Electron capture from N⁶⁺ (n = 3) into Al¹²⁺ (n = 5)

An electron in ℝ³ has H = −½Δ − 13/r_A − 7/r_B in atomic units, with A and B fixed R apart. In ξ = (r_A+r_B)/R and η = (r_B−r_A)/R, the level 6hπ of AlN¹⁹⁺ has axial angular momentum m = 1, no node in ξ and 4 nodes in η, and 7iπ has one more in η (the names are those of the united atom). How close do their energies E come for 6 ≤ R ≤ 10?

Bounds are rounded outwards (lower ones down, upper ones up). Percentages and the tables' bounds on the gap come from the printed numbers.

A's n = 5 parabolic state with n₁ = 0, n₂ = 3 has E ≈ −169/50 − 7/R − 315/(26R²) − 2625/(169R³), and B's n = 3 state with n₂ = 1 has E ≈ −49/18 − 13/R − 117/(14R²) + 117/(49R³). To order 1/R these uncertified curves meet at 6/(148/225) = 9.12, and with all their terms at 7.98. Their combinations have 3 + 1 = 4 or 5 nodes in η.

With E = −2p²/R², 2r_Ar_B(H−E) is the sum of X = −∂(ξ²−1)∂ + 1/(ξ²−1) + p²(ξ²−1) − 20Rξ on ξ > 1 and Y = −∂(1−η²)∂ + 1/(1−η²) + p²(1−η²) − 6Rη on |η| < 1. Both levels use X's lowest eigenvalue α, with Y's fifth or sixth β. Those never coincide, so 6hπ and 7iπ can't cross. As α + β grows with p and vanishes at a level, the level is above a trial energy exactly when α + β > 0 there. On Laguerre and Legendre series, X and Y are diagonal plus a sum of squares. Dropping the squares beyond a cut gives exact floors under α and β, and zeroing the coefficients beyond it gives ceilings.
At R = 8.05 and p = 12.05, 6hπ has α ≤ −125.45 and β ≤ 125.23, so α + β ≤ −0.22, and 7iπ has α ≥ −125.5 and β ≥ 125.6, so α + β ≥ 0.1. In Y, 145.2(1−η²) − 48.30η crests at η = −0.17 with the value 149.2, 24.0 above 6hπ's β ≈ 125.2, so the electron has to tunnel from B to A.

At 8.05, cuts at N Laguerre and L Legendre terms give:
N | L | 6hπ | 7iπ | apart by at least | time
2 | 9 | [−10.2, −4.4] | [−7.5, −3.9] | overlap | 7 ms
2 | 11 | [−7.05, −4.47] | [−4.82, −4.25] | overlap | 8 ms
2 | 13 | [−4.79, −4.47] | [−4.52, −4.42] | overlap | 8 ms
2 | 15 | [−4.547, −4.486] | [−4.517, −4.470] | overlap | 9 ms
3 | 17 | [−4.4919, −4.4906] | [−4.4745, −4.4736] | 0.0161 | 9 ms
4 | 19 | [−4.4908, −4.4907] | [−4.4738, −4.4737] | 0.0169 | 10 ms

From 6 to 10 the two trade places. The last column has each one's probability (uncertified) of being on B's side of the crest in Y's potential.
R | 6hπ | 7iπ | gap ≤ | on B
6 | [−5.23, −5.22] | [−4.96, −4.95] | 0.28 | 0.75, 0.27
7.5 | [−4.633, −4.632] | [−4.585, −4.584] | 0.049 | 0.82, 0.18
7.9 | [−4.525, −4.524] | [−4.505, −4.504] | 0.021 | 0.60, 0.40
8.05 | [−4.49076, −4.49075] | [−4.47379, −4.47378] | 0.0170 | 0.35, 0.65
8.2 | [−4.462, −4.461] | [−4.442, −4.441] | 0.021 | 0.12, 0.88
8.5 | [−4.411, −4.410] | [−4.377, −4.376] | 0.035 | 0.01, 0.98
10 | [−4.23, −4.22] | [−4.12, −4.11] | 0.12 | <0.01, >0.99

A table says nothing between its rows, but the product RE falls as R grows, by the virial theorem. So on a stretch [x, y] the gap is at least (y × 7iπ's floor at y − x × 6hπ's ceiling at x)/y. For instance,
on [9.75, 10], (9.75×4.24 − 10×4.12)/10 ≥ 0.0140;
on [9.53, 9.75], (9.53×4.273 − 9.75×4.149)/9.75 ≥ 0.0275;
on [9.34, 9.53], (9.34×4.295 − 9.53×4.184)/9.53 ≥ 0.0253;
on [8.062, 8.077], (8.062×4.4882 − 8.077×4.4682)/8.077 ≥ 0.0116;
on [8.047, 8.062], (8.047×4.4913 − 8.062×4.4713)/8.062 ≥ 0.0116;
on [8.031, 8.047], (8.031×4.4948 − 8.047×4.4745)/8.047 ≥ 0.0113;
on [6.05, 6.44], (6.05×5.19 − 6.44×4.84)/6.44 ≥ 0.0356;
on [6, 6.05], (6×5.22 − 6.05×4.94)/6.05 ≥ 0.236.
54 stretches prove a gap of at least 0.0100, 109 stretches (1.7 s) prove 0.0155, and 246 stretches (4.2 s) prove 0.0167. So the least gap is in [0.0167, 0.0170], which fixes it to 1.8%; its top end is 0.62% of N⁶⁺'s n = 3 binding energy.

The slopes of the two series differ by 6/R² − 7.52/R³ − 53.8/R⁴ = 0.0654 at R = 8.05. With that, Landau–Zener theory (no bound) gives even odds of capture in one passage at the radial speed π(0.0170)²/(2 ln 2 × 0.0654) = 0.010.